The Neumann gap of a polyomino of 20 squares

· A B C D ·
E F G H I J
· K · · L ·
M N O · · ·
P Q R · · ·
S T · · · ·

With ∂ψ/∂n = 0 on the boundary of these 20 unit squares, the continuum −∇² has λ₁ = 0. Bound λ₂. Does the Payne–Weinberger bound for convex regions survive?

Bounds are rounded outwards (lower ones down, upper ones up). Widths and ratios come from the printed bounds.

Let m be the mean of ψ on a square. Over adjacent pairs, Σ(m − m′)² ≤ ∫|∇ψ|², and the variance within the squares is at most ∫|∇ψ|²/π². Adding the variances between and within them gives 1/λ₂ ≤ 1/a + 1/π², where a is the gap of the squares' graph Laplacian.

Dropping BG, CH, DI, PQ, QR and ST leaves a tree. Join every pair of squares by its path. By Cauchy–Schwarz, 20/a is at most the largest total length of the paths through one link.

link | smaller side | sizes | each side's summed distances to it | total length
FK | KMNOPQRST | 9, 11 | 20, 25 | 9×11 + 11×20 + 9×25 = 544
KN | MNOPQRST | 8, 12 | 12, 36 | 8×12 + 12×12 + 8×36 = 528
FG | GHIJL | 5, 15 | 9, 40 | 5×15 + 15×9 + 5×40 = 410
GH | HIJL | 4, 16 | 5, 55 | 4×16 + 16×5 + 4×55 = 364
AF | ABCD | 4, 16 | 6, 44 | 4×16 + 16×6 + 4×44 = 336
HI | IJL | 3, 17 | 2, 71 | 3×17 + 17×2 + 3×71 = 298
AB | BCD | 3, 17 | 3, 60 | 3×17 + 17×3 + 3×60 = 282
MN | MPS | 3, 17 | 3, 54 | 3×17 + 17×3 + 3×54 = 264
BC | CD | 2, 18 | 1, 77 | 2×18 + 18×1 + 2×77 = 208
MP | PS | 2, 18 | 1, 71 | 2×18 + 18×1 + 2×71 = 196
NO | OR | 2, 18 | 1, 57 | 2×18 + 18×1 + 2×57 = 168
NQ | QT | 2, 18 | 1, 57 | 2×18 + 18×1 + 2×57 = 168
CD | D | 1, 19 | 0, 95 | 19 + 95 = 114
IJ | J | 1, 19 | 0, 89 | 19 + 89 = 108
IL | L | 1, 19 | 0, 89 | 19 + 89 = 108
PS | S | 1, 19 | 0, 89 | 19 + 89 = 108
OR | R | 1, 19 | 0, 75 | 19 + 75 = 94
QT | T | 1, 19 | 0, 75 | 19 + 75 = 94
EF | E | 1, 19 | 0, 53 | 19 + 53 = 72

So a ≥ 5/136 and λ₂ ≥ 0.0366. The full Laplacian has the diagonal (2, 3, 3, 2, 1, 4, 3, 3, 4, 1, 2, 1, 2, 4, 2, 3, 4, 2, 2, 2). With 0.0682 taken off it, the pivots are 1.93, 2.41, 2.52, 1.53, 0.932, 2.21, 1.71, 1.49, 2.02, 0.436, 0.872, −0.454, 1.93, 3.09, 1.61, 2.31, 2.92, 0.765, 1.31, 0.00056. Only L's is negative, so a > 0.0682 and λ₂ ≥ 0.0677. From above, try a bilinear ψ with these corner values:

  ·   9  11  15  19  20   ·
  3   6   9  14  19  22  23
  4   1   3  14  20  22  23
−18 −13 −13 −18  22  22   ·
−19 −19 −18 −18   ·   ·   ·
−21 −21 −21 −20   ·   ·   ·
−22 −22 −22   ·   ·   ·   ·

Summed from A to T, ∫|∇ψ|² = (76 + 136 + 124 + 34 + 60 + 220 + 474 + 184 + 40 + 6 + 1360 + 16 + 136 + 184 + 100 + 24 + 40 + 40 + 6 + 6)/6 = 1633/3, ∫ψ² = (2794 + 5470 + 10162 + 14416 + 462 + 922 + 3828 + 10192 + 15520 + 18228 + 1768 + 16648 + 10774 + 9022 + 10144 + 14412 + 14062 + 13360 + 16644 + 16644)/36 = 51368/9 and ∫ψ = 1/4. Without its mean, ψ gives λ₂ ≤ 0.0954. On triangles of diameter h, Crouzeix–Raviart elements with Liu's correction, and conforming linear ones, give these lower and upper bounds:

h | edges | lower | upper | width/upper | time
1 | 135 | 0.0742 | 0.0962 | 23% | 10 ms
1/2 | 510 | 0.0799 | 0.0888 | 10% | 20 ms
1/4 | 1980 | 0.0824 | 0.0860 | 4.2% | 40 ms
1/8 | 7800 | 0.0834 | 0.0849 | 1.8% | 0.3 s (also bounding λ₃ to λ₆)

The farthest corners are 5 apart across and 6 in height. For a convex region, Payne and Weinberger would give λ₂ ≥ π²/61 ≥ 0.16179. Here that is false: it is 1.91 times the upper bound 0.0849, and the bilinear trial state already refutes it.